Sturmian bounds for H₁₂¹¹⁺ as a dodecagon

Nuclei 1–12, each of charge 1, are fixed in order around a regular dodecagon of side 1 about the origin of the xy plane, with 1 on the x axis. An electron in ℝ³, at distances r₁, …, r₁₂ from them, has H = −½Δ − 1/r₁ − … − 1/r₁₂ in atomic units. We enclose its ground energy E.

Bounds are rounded outwards (lower ones down, upper ones up). Gaps come from the printed bounds.

The point group D₁₂h makes all 12 sites equivalent. The table gives the distances Rᵢⱼ, the potential of the other charges Zⱼ, and ⟨H⟩ (rounded up) in each nucleus's own 1s orbital. Distances, overlaps and matrices are shown rounded, but used unrounded.
site | to 1–12 | Σ Zⱼ/Rᵢⱼ | 1s energy
1 | 1 (×2), 1.93 (×2), 2.73 (×2), 3.35 (×2), 3.73 (×2), 3.86 | 5.16 | −5.03
Site 1 gives E ≤ −5.03, and merging all 12 units of charge gives E ≥ −72.

In the inner product of −½Δ + k²/2, k/rᵢ = Σₙ Pᵢₙ/n, where Pᵢₙ projects on the n² Sturmians of shell n about site i (hydrogen orbitals, all with exponent k). So H ≥ −k²/2 exactly when K = Σ ZᵢPᵢₙ/n is at most k (Birman–Schwinger). Past shell N, replacing 1/n by 1/(N+1) raises K and gives a lower bound on E, while replacing it by 0 gives an upper bound. As Σₙ Pᵢₙ = 1, either leaves a finite matrix.

For N = 1, K ≤ 6 + ½Σ ZᵢPᵢ₁, and that sum's nonzero eigenvalues are those of Mᵢⱼ = S(Rᵢⱼ)Zⱼ, with the overlap S(R) = (1+kR)e^(−kR). For a positive v, the top one lies between the least and greatest (Mv)ᵢ/vᵢ (Collatz–Wielandt). At k = 6.6, S(1) = 0.010 and the rest are under 0.0005. Each row sums to 1 + 2×0.010 + …, which unrounded is at most 1.021. So K ≤ 6 + 1.021/2 ≤ 6.6, and E ≥ −21.78.
For the upper bound, K ≥ Σ ZᵢPᵢ₁. At k = 2, S(1) = 0.406, S(1.93) = 0.102, S(2.73) = 0.027, S(3.35) = 0.0095, S(3.73) = 0.0049 and S(3.86) = 0.0038. Each row sums to 1 + 2×0.406 + 2×0.102 + 2×0.027 + 2×0.0095 + 2×0.0049 + 0.0038, which unrounded is at least 2.103. So K reaches 2.103 ≥ 2, and E ≤ −2.

For N = 2, K ≤ 4 + Σ Zᵢ(2Pᵢ₁/3 + Pᵢ₂/6). The ground state is positive, hence symmetric, which leaves 3 functions: the 1s, the 2s and the 2p that points away from the centroid, each summed over equivalent sites and divided by the root of their number. With w = kR, overlaps along a bond are e^(−w) times −2w²/3 (1s, 2s), 1+w−2w²/3+w³/3 (2s, 2s), 2w(1+w)/3 (1s, facing 2p), w(1+w−w²)/3 (2s, facing 2p), 1+w−w³/3 (parallel 2pσ) and 1+w+w²/3 (2pπ). At k = 4.8, let G be the Gram matrix, and d be 4.8 − 4 divided by 2Zᵢ/3 or Zᵢ/6. Then G ≤ diag(d) proves K ≤ k.
G | 1s | 2s | 2p | d
1s | 1.097 | −0.264 | −0.085 | 1.2
2s | −0.264 | 1.493 | 0.142 | 4.8
2p | −0.085 | 0.142 | 1.261 | 4.8
diag(d) − G has the positive pivots 0.103, 2.63 and 3.42, so E ≥ −11.52.

More shells, with k tuned, give these bounds in interval arithmetic. Only functions invariant under D₁₂h are needed, as the ground state is positive.
N | functions | tail 12/(N+1) | lower | upper | gap/(−E) | time
1 | 1 | 6 | −21.2 | −2.1 | 317% | 20 ms
2 | 3 | 4 | −11.3 | −3.0 | 138% | 20 ms
3 | 7 | 3 | −8.13 | −3.85 | 71% | 20 ms
4 | 13 | 12/5 | −6.90 | −4.62 | 38% | 20 ms
6 | 34 | 12/7 | −6.16 | −5.62 | 9.0% | 30 ms
8 | 70 | 4/3 | −6.06 | −5.93 | 2.2% | 40 ms
12 | 203 | 12/13 | −6.033 | −6.013 | 0.33% | 0.2 s
16 | 444 | 12/17 | −6.0289 | −6.0221 | 0.11% | 0.9 s
20 | 825 | 4/7 | −6.0277 | −6.0241 | 0.060% | 3.0 s
From N = 12 to 20 the gap falls like N^−3.4. The upper bound passes site 1's −5.03 by N = 6. An uncertified Ritz calculation in 552 Gaussians gives −6.0263.

A cut only misprices the weight beyond it. Here, uncertified, are the N = 20 trial state's weights ⟨Pᵢₙ⟩ in percent, the Gaussians' ⟨1/rᵢ⟩ = −∂E/∂Zᵢ, and the same derivative of the N = 2 lower bound.
site | n=1 | 2 | 3 | 4 | 5 | 6 | 7 | n>7 | ⟨1/rᵢ⟩ | at N=2
1 | 6.3 | 11.4 | 14.1 | 15.0 | 15.4 | 14.9 | 11.3 | 11.6 | 0.573 | 1.74
So ⟨−½Δ⟩ ≈ −6.026 + 12×0.573 ≈ 0.85.

Multiplying every length by t, at N = 20, with the nuclear repulsion U ≥ 30.95/t:
t | E | gap/(−E) | E + U at least
0.25 | [−18.6449, −18.6436] | 0.0070% | 105
0.5 | [−10.8178, −10.8160] | 0.017% | 51.0
0.75 | [−7.7070, −7.7045] | 0.032% | 33.5
1 | [−6.0277, −6.0241] | 0.060% | 24.9
1.25 | [−4.9748, −4.9698] | 0.10% | 19.7
1.5 | [−4.2523, −4.2456] | 0.16% | 16.3
2 | [−3.325, −3.313] | 0.36% | 12.1
E rises with t (Lieb–Simon), so each row's lower bound holds out to the next, starting from −72 at t = 0. That keeps E + U above hydrogen's −0.5 for all t ≤ 2.